At which order in the interaction does each density-matrix bound fail? Thiirene (C₂H₂S), (10e, 9o)

The model geometry is planar C2v, with these bond lengths in Å: C1–C2 1.28; each C–S 1.84; C1–H1, C2–H2 1.08. Angle: H1–C1–C2 152°. H is the Coulomb Hamiltonian of 10 electrons in the 9 active orbitals of a ¹A₁ CASSCF/def2-SVP solution, with 10 inner orbitals (6 a₁, 1 b₁, 3 b₂) kept full. The orbitals listed are the canonical Hartree–Fock orbitals of this H. This finite model is defined by its integrals in double precision, and its lower bounds say nothing about the continuum.

Orbitals (C2v labels; main atomic weights):
1 (a₁): σ(C1–C2); C 2p 53%, C 2s 33%
2 (a₁): σ(C–S); C 2p 63%, S 3p 34%
3 (b₁): π(C–C, C–S); C 2p 71%, S 3p 28%
4 (b₂): mixed; S 3p 64%, C 2p 27%
5 (b₁): π*(C–S); S 3p 71%, C 2p 28%
6 (a₂): π*(C1–C2); C 2p 99%
7 (b₂): σ*(C–S); C 2p 53%, S 3p 35%
8 (a₁): σ*(C–S); S 3p 50%, C 2p 27%
9 (b₂): σ*(C1–C2); C 2s 54%, C 2p 42%

The determinant Φ with occupations |222220000⟩ lies at −474.1265 hartree. E is H's lowest singlet eigenvalue, in millihartree (mEh) from there, and −E will be called the correlation energy. Now let F be Φ's Fock operator and H(λ) = F + λ(H − F), with integrals again in double precision. E(λ) is its lowest singlet eigenvalue minus ⟨Φ|H(λ)|Φ⟩. How do the lower bounds on E(λ)/λ² depend on λ?

Energy bounds are rounded outwards (lower ones down, upper ones up). The gaps and percentages that follow come from the printed numbers.

⟨H⟩ is linear in the one- and two-electron density matrices (the moments), so its minimum under conditions that every state obeys is a lower bound, here certified in interval arithmetic. The minimizing moments are called the optimum. With annihilators a, occupations n = a†a and their total N, ⟨B†B⟩ ≥ 0 for any linear combination B of monomials aa (D), a†a† (Q) or a†a (G). For aaa (T1) or a†aa (T2), the three-electron terms cancel in ⟨B†B + BB†⟩ ≥ 0. The moments are spin-invariant, and obey the sum rules ⟨X(N − 10)⟩ = ⟨XS_z⟩ = 0 for X = 1 or a†a.

The orbital energies are −965, −507, −497, −447, −297, 264, 268, 361, 897 mEh. As λ → 0, E/λ² tends to the MP2 energy. In it, moving electrons i,j → a,b gives −c(x² + y² − xy)/Δ, with the repulsion integrals x = (i,a|j,b) and y = (i,b|j,a), the rise Δ in orbital energies, and c = 1, 2 or 4 orderings of the indices. The largest terms are:
2,4 → 7,8: (2,7|4,8) = −31 and (2,8|4,7) = −74, so −4×(31² + 74² − 31×74)/1583 = −10.5
1,3 → 6,9: (1,6|3,9) = −23 and (1,9|3,6) = −85, so −4×(23² + 85² − 23×85)/2623 = −8.8
2,3 → 6,7: (2,6|3,7) = 7 and (2,7|3,6) = 60, so −4×(7² + 60² − 7×60)/1536 = −8.4
3,3 → 6,6: (3,6|3,6) = 104, so −104²/1522 = −7.1
3,5 → 6,6: (3,6|5,6) = −68, so −2×68²/1322 = −7.0
4,4 → 7,7: (4,7|4,7) = 99, so −99²/1430 = −6.9
1,2 → 7,9: (1,7|2,9) = −1 and (1,9|2,7) = −56, so −4×(1² + 56² − 1×56)/2637 = −4.7
From unrounded integrals, all terms add up to −96.15 (uncertified).

Bounds on E/λ², from above by the numerically exact full-CI state Ψ, with each gap as a share of that correlation energy. Pauli caps each spin orbital at one electron, and – was not solved. At λ = 2, the lowest state is no longer one that resembles Φ.
λ | weight of Φ | upper | D+Pauli | DQ | DG | DQG | DQG+T1 | DQG+T1+T2
1/32 | 0.99995 | −96.634 | −95674 (98907%) | −527 (445%) | −108.03 (12%) | −102.83 (6.4%) | −98.440 (1.9%) | –
1/16 | 0.99978 | −97.132 | −49200 (50553%) | −529 (445%) | −108.64 (12%) | −103.40 (6.5%) | −98.956 (1.9%) | –
1/8 | 0.9991 | −98.1520 | −25800 (26186%) | −534 (444%) | −109.91 (12%) | −104.59 (6.6%) | −100.029 (1.9%) | −98.1553 (0.0034%)
1/4 | 0.9963 | −100.3004 | −13861 (13719%) | −544 (442%) | −112.71 (12%) | −107.18 (6.9%) | −102.35 (2.0%) | −100.3184 (0.018%)
1/2 | 0.9835 | −105.1244 | −7586 (7116%) | −573 (445%) | −119.44 (14%) | −113.39 (7.9%) | −107.84 (2.6%) | −105.2386 (0.11%)
1 | 0.913 | −118.271 | −4228 (3475%) | −928 (685%) | −140.0 (18%) | −131.77 (11%) | −124.30 (5.1%) | −119.158 (0.75%)
2 | 0.000 | −230.29 | −2636 (1045%) | −1443 (527%) | −280.5 (22%) | −260.5 (13%) | −246.56 (7.1%) | −236.94 (2.9%)
−1/2 | 0.9885 | −89.2094 | −11757 (13079%) | −526 (490%) | −100.13 (12%) | −95.64 (7.2%) | −91.39 (2.4%) | −89.2726 (0.071%)
−1 | 0.960 | −83.537 | −6744 (7973%) | −1259 (1407%) | −96.80 (16%) | −92.43 (11%) | −87.17 (4.3%) | −83.892 (0.42%)
seconds at λ = 1 | – | – | 0.2 | 0.2 | 0.3 | 0.3 | 1 | 6.9

If a gap in E goes as λᵖ, then doubling λ multiplies the gap in E/λ² by 2ᵖ⁻².
conditions | λ | p
D+Pauli | 1/32 to 1/16 | 2 + log₂(49102.868/95577.366) = 1.0
DQ | 1/32 to 1/16 | 2 + log₂(431.868/430.366) = 2.0
DG | 1/32 to 1/16 | 2 + log₂(11.508/11.396) = 2.0
DQG | 1/32 to 1/16 | 2 + log₂(6.268/6.196) = 2.0
DQG+T1 | 1/32 to 1/16 | 2 + log₂(1.824/1.806) = 2.0
DQG+T1+T2 | 1/8 to 1/4 | 2 + log₂(0.0180/0.0033) = 4.4
To judge by these couplings: D+Pauli fails already at first order; DQ, DG, DQG and DQG+T1 get the second-order (MP2) term wrong; DQG+T1+T2 has an error that falls much faster than λ².

An eigenvalue is the least value of a condition's mean square over B with coefficients of norm 1. These are uncertified, like the moments below (– if above −10⁻⁵).
λ | 1/8 | 1/4 | 1/2 | 1 | 2 | −1/2 | −1
G at the DQ optimum | −0.026 | −0.10 | −0.38 | −2.1 | −3.0 | −0.31 | −2.0
T1 at the DQG optimum | −0.00009 | −0.00039 | −0.0017 | −0.0077 | −0.15 | −0.0012 | −0.0045
T2 at the DQG optimum | −0.00015 | −0.00060 | −0.0026 | −0.014 | −0.20 | −0.0017 | −0.0063

At λ = 1/4, the DQ optimum violates G, for example on orbitals 7, 8 [σ*(C–S)]. Take B₁ = a†₈↓a₇↓ and B₂ = a†₇↑a₈↑.
rounded mean of | Ψ | DQ
B₁†B₁ = n₇↓(1−n₈↓) = n₇↓ − n₇↓n₈↓ | 0.001 | −0.002
B₂†B₂ = (1−n₇↑)n₈↑ = n₈↑ − n₇↑n₈↑ | 0.001 | −0.002
B₁†B₂ = a†₇↓a₈↓a†₇↑a₈↑ = a†₇↑a†₇↓a₈↓a₈↑ | 0.000 | 0.004
The last column's −0.002 for B₁ is already impossible, and the cross term makes it worse. For B = B₁ − B₂, ⟨B†B⟩ = −0.002 − 0.002 − 2×0.004 = −0.012, against 0.002 in Ψ.

At λ = 1/4, the DQG optimum violates T1, for example on orbitals 1 [σ(C1–C2)], 2 [σ(C–S)], 4 [mixed] and 7, 8 [σ*(C–S)]. Take B₁ = a₇↑a₄↑a₁↑ and B₂ = a₈↑a₂↑a₁↑ (braces are anticommutators).
rounded mean of | Ψ | DQG
{B₁†, B₁} = n₁↑n₄↑n₇↑ + (1−n₁↑)(1−n₄↑)(1−n₇↑) = 1 − n₁↑ − n₄↑ − n₇↑ + n₁↑n₄↑ + n₁↑n₇↑ + n₄↑n₇↑ | 0.00047 | 0.00049
{B₂†, B₂} = n₁↑n₂↑n₈↑ + (1−n₁↑)(1−n₂↑)(1−n₈↑) | 0.00020 | −0.00003
{B₁†, B₂} = [n₁↑ + (1−n₁↑)]a†₄↑a†₇↑a₈↑a₂↑ = a†₄↑a†₇↑a₈↑a₂↑ | 0.00025 | 0.00022
The last column's −0.00003 for B₂ is already impossible, and the cross term makes it worse. For B = B₁ − 2B₂, ⟨B†B + BB†⟩ = 0.00049 − 4×0.00003 − 4×0.00022 = −0.00051, against 0.00027 in Ψ.

At λ = 1/4, the DQG optimum violates T2, for example on orbitals 2 [σ(C–S)], 4 [mixed] and 7, 8 [σ*(C–S)]. Take B₁ = a†₈↓a₇↑a₄↑ and B₂ = a†₈↓a₈↑a₂↑.
rounded mean of | Ψ | DQG
{B₁†, B₁} = n₄↑n₇↑(1−n₈↓) + (1−n₄↑)(1−n₇↑)n₈↓ = n₈↓ + n₄↑n₇↑ − n₄↑n₈↓ − n₇↑n₈↓ | 0.00055 | 0.00053
{B₂†, B₂} = n₂↑n₈↑(1−n₈↓) + (1−n₂↑)(1−n₈↑)n₈↓ | 0.00019 | 0.00000
{B₁†, B₂} = [(1−n₈↓) + n₈↓]a†₄↑a†₇↑a₈↑a₂↑ = a†₄↑a†₇↑a₈↑a₂↑ | 0.00025 | 0.00022
In the last column B₂ has a mean square of about zero, which by Cauchy–Schwarz leaves no room for such a cross term. For B = B₁ − 2B₂, ⟨B†B + BB†⟩ = 0.00053 + 4×0.00000 − 4×0.00022 = −0.00035, against 0.00031 in Ψ.

At λ = 2, the DQ optimum violates G, for example on orbitals 6 [π*(C1–C2)] and 7 [σ*(C–S)]. For B = a†₇↑a₆↑, B†B = n₆↑(1−n₇↑) = n₆↑ − n₆↑n₇↑ has the mean 0.198 in Ψ, but −0.588 in that optimum.

At λ = −1, the DG optimum violates Q, for example on orbitals 3 [π(C–C, C–S)], 4 [mixed] and 5 [π*(C–S)]. Take B₁ = a†₄↑a†₄↓ and B₂ = a†₃↑a†₅↓.
rounded mean of | Ψ | DG
B₁†B₁ = (1−n₄↑)(1−n₄↓) = 1 − n₄↑ − n₄↓ + n₄↑n₄↓ | 0.0032 | 0.0079
B₂†B₂ = (1−n₃↑)(1−n₅↓) = 1 − n₃↑ − n₅↓ + n₃↑n₅↓ | 0.0016 | 0.0006
B₁†B₂ = a₄↓a₄↑a†₃↑a†₅↓ = a†₃↑a†₅↓a₄↓a₄↑ | −0.0003 | −0.0047
In the last column the cross term's size exceeds the Cauchy–Schwarz limit √(0.0079×0.0006) = 0.0022. For B = B₁ + 2B₂, ⟨B†B⟩ = 0.0079 + 4×0.0006 − 4×0.0047 = −0.0085, against 0.0084 in Ψ.

The DQ gap is 37 times the DG gap with repulsion (λ = 1), and 89 times it with attraction (λ = −1).